The monomer–dimer gas on a three-dimensional net with coordination 6

The infinite net has sites A and B in each cell (r₁,r₂,r₃). The bonds are A–A(1,0,1), A–B, A–B(0,−1,0), A–B(0,0,−1), A–B(0,−1,−1), B–B(1,0,0) and their translates, where a bare letter means cell 0. Dimers cover bonds, no two sharing a site, with activity z = 1/4. Bound the pressure p = lim (ln Z)/N per site.

Bounds are rounded outwards (lower ones down, upper ones up). Gaps and percentages come from the printed numbers.

By Heilmann–Lieb the matching polynomial's roots are real, with squares x ≤ 4(6 − 1) = 20. So p is the mean of g(x) = ½ ln(1 + (1/4)x), whose derivatives alternate in sign. By Godsil, ⟨xᵏ⟩ counts closed walks of length 2k on the tree of self-avoiding paths.

From any site, the paths of 1, 2, … steps number 6, 30, 150, 734, 3606, and the closed walks of 2, 4, … steps 6, 6² + 6×5 = 66, 6³ + 2×6×30 + 6×5² + 150 = 876, then 12770 and 196996.
With four rings of 4 bonds per cell, the mean first departs from that on the tree of all non-reversing paths at k = 4: 12786 − 8×4/2 = 12770.

For k = 0, 1, …, the moments mₖ = ⟨xᵏ⟩ begin 1, 6, 66, 876, 12770, 196996, 3156492, 51972528. The means of (20 − x)xᵏ begin 14, 54, 444, 4750, 58404, 783428.

A Gauss, Radau or Lobatto rule replaces the spectrum by a few weighted nodes with the same moments up to order K, fixing none, one or both ends of x's range as nodes. The others are the roots of a polynomial that is orthogonal under the weight which vanishes at those ends. The rule integrates a Hermite interpolant of g, whose remainder has one sign, so rules with a node at 0 give lower bounds and the others upper bounds.
K = 1: Lobatto gives (7/10) g(0) + (3/10) g(20), so p ≥ 0.268.
   Gauss gives g(6), so p ≤ 0.459.
K = 2: Radau gives (5/11) g(0) + (6/11) g(11), so p ≥ 0.360.
   Radau gives (98/113) g(27/7) + (15/113) g(20) ≈ 0.293 + 0.119, so p ≤ 0.412.
K = 3: Lobatto gives (55/148) g(0) + 0.5576 g(74/9) + (15/212) g(20) ≈ 0 + 0.311 + 0.063, so p ≥ 0.374.
   Gauss, from the roots of x² − 16x + 30, gives 0.6715 g(8 − √34) + 0.3285 g(8 + √34) ≈ 0.1455 + 0.2455, so p ≤ 0.391.
K = 4: Radau, from the roots of 75x² − 1567x + 6287, gives 0.2919 g(0) + 0.49297 g(5.416) + 0.21515 g(15.48) ≈ 0 + 0.2110 + 0.1703, so p ≥ 0.3813.
   Radau, from the roots of 825x² − 10631x + 14841, gives 0.5830 g(1.593) + 0.37532 g(11.293) + 0.04163 g(20) ≈ 0.0977 + 0.2517 + 0.0373, so p ≤ 0.3867.
K = 5: Lobatto, from the roots of 14841x² − 261204x + 842219, gives 0.2538 g(0) + 0.45451 g(4.2512) + 0.265474 g(13.3489) + 0.02620 g(20) ≈ 0 + 0.16455 + 0.19476 + 0.02347, so p ≥ 0.3827.
   Gauss, from the roots of 5505x³ − 142170x² + 895901x − 814566, gives 0.485115 g(1.0897) + 0.365619 g(8.2233) + 0.149266 g(16.513) ≈ 0.05844 + 0.20421 + 0.12201, so p ≤ 0.3847.
K = 6: Radau, from the roots of 407283x³ − 12493737x² + 107555286x − 225856529, gives 0.2140 g(0) + 0.39871 g(3.1088) + 0.278456 g(10.3769) + 0.108841 g(17.1902) ≈ 0 + 0.114637 + 0.178118 + 0.090732, so p ≥ 0.38348.
   Radau, from the roots of 2137727x³ − 47964963x² + 254564774x − 186018391, gives 0.43402 g(0.86684) + 0.35438 g(6.7930) + 0.19447 g(14.778) + 0.01713 g(20) ≈ 0.04257 + 0.17588 + 0.15036 + 0.01535, so p ≤ 0.38416.

Gaps are relative to the last row's midpoint, p ≈ 0.384, and K = 9 is skipped.
K | p ≥ | p ≤ | gap/p
6 | 0.38348 | 0.38416 | 0.18%
7 | 0.38366 | 0.38391 | 0.065%
8 | 0.383754 | 0.383846 | 0.024%
10 | 0.383790 | 0.383804 | 0.0036%
11 | 0.3837940 | 0.3837990 | 0.0013%
These rules and 11 exact moments took 2 s. The Mayer series begins 3/4 − 33/32 + 73/32 − 6385/1024 ≈ −4.235, with growing terms. At K = 8, knowing only x ≤ 40 gives p ≤ 0.383879, and having no ceiling p ≤ 0.383910, which multiply the gap by 1.4 and 1.7.

The covered share of the sites is ρ = ⟨zx/(1 + zx)⟩. Its derivatives in x alternate too, and the rules without the top node are Padé approximants. These are the first few.
ρ ≤ 6z/(1 + 6z) = 0.6000
ρ ≥ 6z/(1 + 11z) = 0.4000
ρ ≤ (6z + 30z²)/(1 + 16z + 30z²) ≤ 0.4910
ρ ≥ (450z + 4452z²)/(75 + 1567z + 6287z²) ≥ 0.4545
ρ ≤ (33030z + 489690z² + 814566z³)/(5505 + 142170z + 895901z² + 814566z³) ≤ 0.4700
K = 11 gives 0.465497 ≤ ρ ≤ 0.465547. The Bethe approximation, which ignores rings, gives p ≈ 0.38369, and that lies 0.027% of p below the lower bound. As z → ∞, the upper rule for ½⟨ln x⟩ puts the entropy of close-packed dimers at most 0.5339 per site, where the Brègman–Kahn–Lovász bound ln(6!)/12 is 0.5483.